Two qubits with YY coupling, and one mode with rotating-wave coupling

With Pauli matrices X, Y, Z and an untruncated oscillator a, in units of a's quantum,
H = 0.5(Z₁ + Z₂) + Y₁Y₂ + a†a + [(X₁ + X₂ − i(Y₁ + Y₂))a† + h.c.].
Bound the ground energy E from below, by sums of squares and by constraints on the ground state's moments.

Bounds are rounded outwards (lower ones down, upper ones up). Gaps and percentages come from the printed numbers, unless stated otherwise.

H is real and commutes with Z₁Z₂(−1)^(a†a) and the relabelling (2 → 1, 1 → 2). A Ritz state with up to 16 quanta gives E ≤ −4.34632, which is S ≈ 2.93 below the uncoupled level at −1.414. Dropping the square A†A with A = X₁ + X₂ − i(Y₁ + Y₂) + a leaves −4 − 1.5(Z₁ + Z₂) − 2X₁X₂ − Y₁Y₂, so E ≥ −7.1623, a gap of 0.96 S.

Any other squares A†A may be dropped too, if what remains acts on the qubits alone. Letting A combine a, a† and qubit operators of the same symmetry gives −5.4976, closing 59% of that gap. Further terms in A, the best pair first, with the runners-up in brackets:
X₁X₂a and X₁X₂a†: −5.4890, 59% closed (in their place, the pair with Z₁Z₂a would reach about −5.4956 and that with Y₁Y₂a −5.4976).

Pruned and rounded, such a certificate is H = R + Σ Qᵢⱼvᵢ†vⱼ, with Q positive semidefinite and given by its lower triangle:
v = (X₁ + X₂, i(Y₁ + Y₂), X₁Z₂ + Z₁X₂, i(Y₁Z₂ + Z₁Y₂), a, a†),
Q = [1.008; −0.273, 1.012; −0.017, −0.24, 0.065; −0.024, −0.003, 0.003, 0.002; 0.681, −0.669, 0.115, −0.012, 0.712; 0.319, 0.331, −0.115, −0.012, 0, 0.288].
Expanding reproduces H's terms with oscillators, here up to adjoints and relabelling:
X₁a: 0.681 + 0.319 = 1
iY₁a: 0.669 + 0.331 = 1
a†a: 0.712 + 0.288 = 1
X₁Z₂a: 0.115 − 0.115 = 0
iY₁Z₂a: 0.012 − 0.012 = 0
What remains is R = −4.462 − 1.06X₁X₂ − 1.058Y₁Y₂ − 1.056Z₁Z₂, whose lowest eigenvalue gives E ≥ −5.524. This short version closes 58% of the first gap.

Allowing every A that is linear in the oscillator is the same as minimizing ⟨H⟩ over moments of degree 2 with all ⟨A†A⟩ ≥ 0, and gives −4.3708. An eigenstate also has ⟨[H, O]⟩ = 0, which that optimum violates. Of the most violated cases, these four gain most, with shares from unrounded bounds:
[H, X₁Z₂a] = −Z₂ + X₁X₂ − Z₁Z₂ − iX₁Y₂ − X₁Z₂a + iY₁Z₂a − 2(X₁X₂a² − X₁X₂a†a − Z₁Z₂a² + Z₁Z₂a†a) − 2i(X₁Y₂a² + X₁Y₂a†a) has the mean 0.13. Imposed alone, it closes 1.3% of what is left.
[H, iY₁a] = −1 − Z₁ − iY₁X₂ − Y₁Y₂ + X₁a − iY₁a − 2(Z₁a² + Z₁a†a) has the mean −0.31. Imposed alone, it closes under 1% of what is left.
[H, X₁a] = −1 − Z₁ − X₁X₂ + iX₁Y₂ − X₁a + iY₁a − 2iZ₁Y₂a + 2(Z₁a² − Z₁a†a) has the mean 0.28. Imposed alone, it closes under 1% of what is left.
[H, iY₁Z₂a] = −Z₂ + iY₁X₂ + Y₁Y₂ − Z₁Z₂ − 2X₂a + X₁Z₂a − iY₁Z₂a − 2i(Y₁X₂a² − Y₁X₂a†a) + 2(Y₁Y₂a² + Y₁Y₂a†a − Z₁Z₂a² − Z₁Z₂a†a) has the mean −0.020. Imposed alone, it closes under 1% of what is left.
A ground state has ⟨O†[H, O]⟩ ≥ 0 as well, since O cannot lower its energy. One case limits the fourth moment:
O = a²: ⟨2(X₁a†²a + X₂a†²a) − 2i(Y₁a†²a + Y₂a†²a) + 2a†²a²⟩ ≤ 0.

In the table O runs over the products whose commutator fits the degree, and ⟨Oᵢ†[H, Oⱼ]⟩ is a positive matrix.
constraints | moments | lower bound | gap/S | time
degree 2: squares | 19 | −4.3708 | 0.0084 | 10 ms
and [H, O] | 19 | −4.3703 | 0.0082 | 20 ms
and O†[H, O] | 19 | −4.3703 | 0.0082 | 40 ms
degree 4: squares alone | 44 | −4.3708 | 0.0084 | 40 ms
and O†[H, O] for O = a² | 44 | −4.3699 | 0.0080 | 30 ms
and [H, O] | 44 | −4.3533 | 0.0024 | 30 ms
and O†[H, O] | 44 | −4.3507* | 0.0015 | 0.1 s
*Proved, but the solver was too inaccurate to tell whether these constraints give more.
Squares of degree 4 alone gain nothing, as their quartic terms cannot cancel. The solver's residuals are bounded with the ground state's ‖aᵏψ‖ ≤ 4ᵏ, which follows from taking those powers for O. Maximizing ⟨H⟩ under the last row's constraints gives E ≤ −4.15 with no trial state.

With ⟨H⟩ held below the Ritz bound, the sixth row encloses these moments of the equal mixture of ground states:
moment | first row's optimum (uncertified) | proved
⟨Z₁⟩ | −0.064 | [−0.075, −0.066]
⟨Y₁Y₂⟩ | −0.032 | [−0.05, 0.00]
⟨X₁a⟩ | −1.789 | [−1.84, −1.75]
⟨iY₁a⟩ | −0.210 | [−0.24, −0.15]
⟨a²⟩ | 3.158 | [3.05, 3.33]
⟨a†a⟩ | 3.722 | [3.56, 3.91]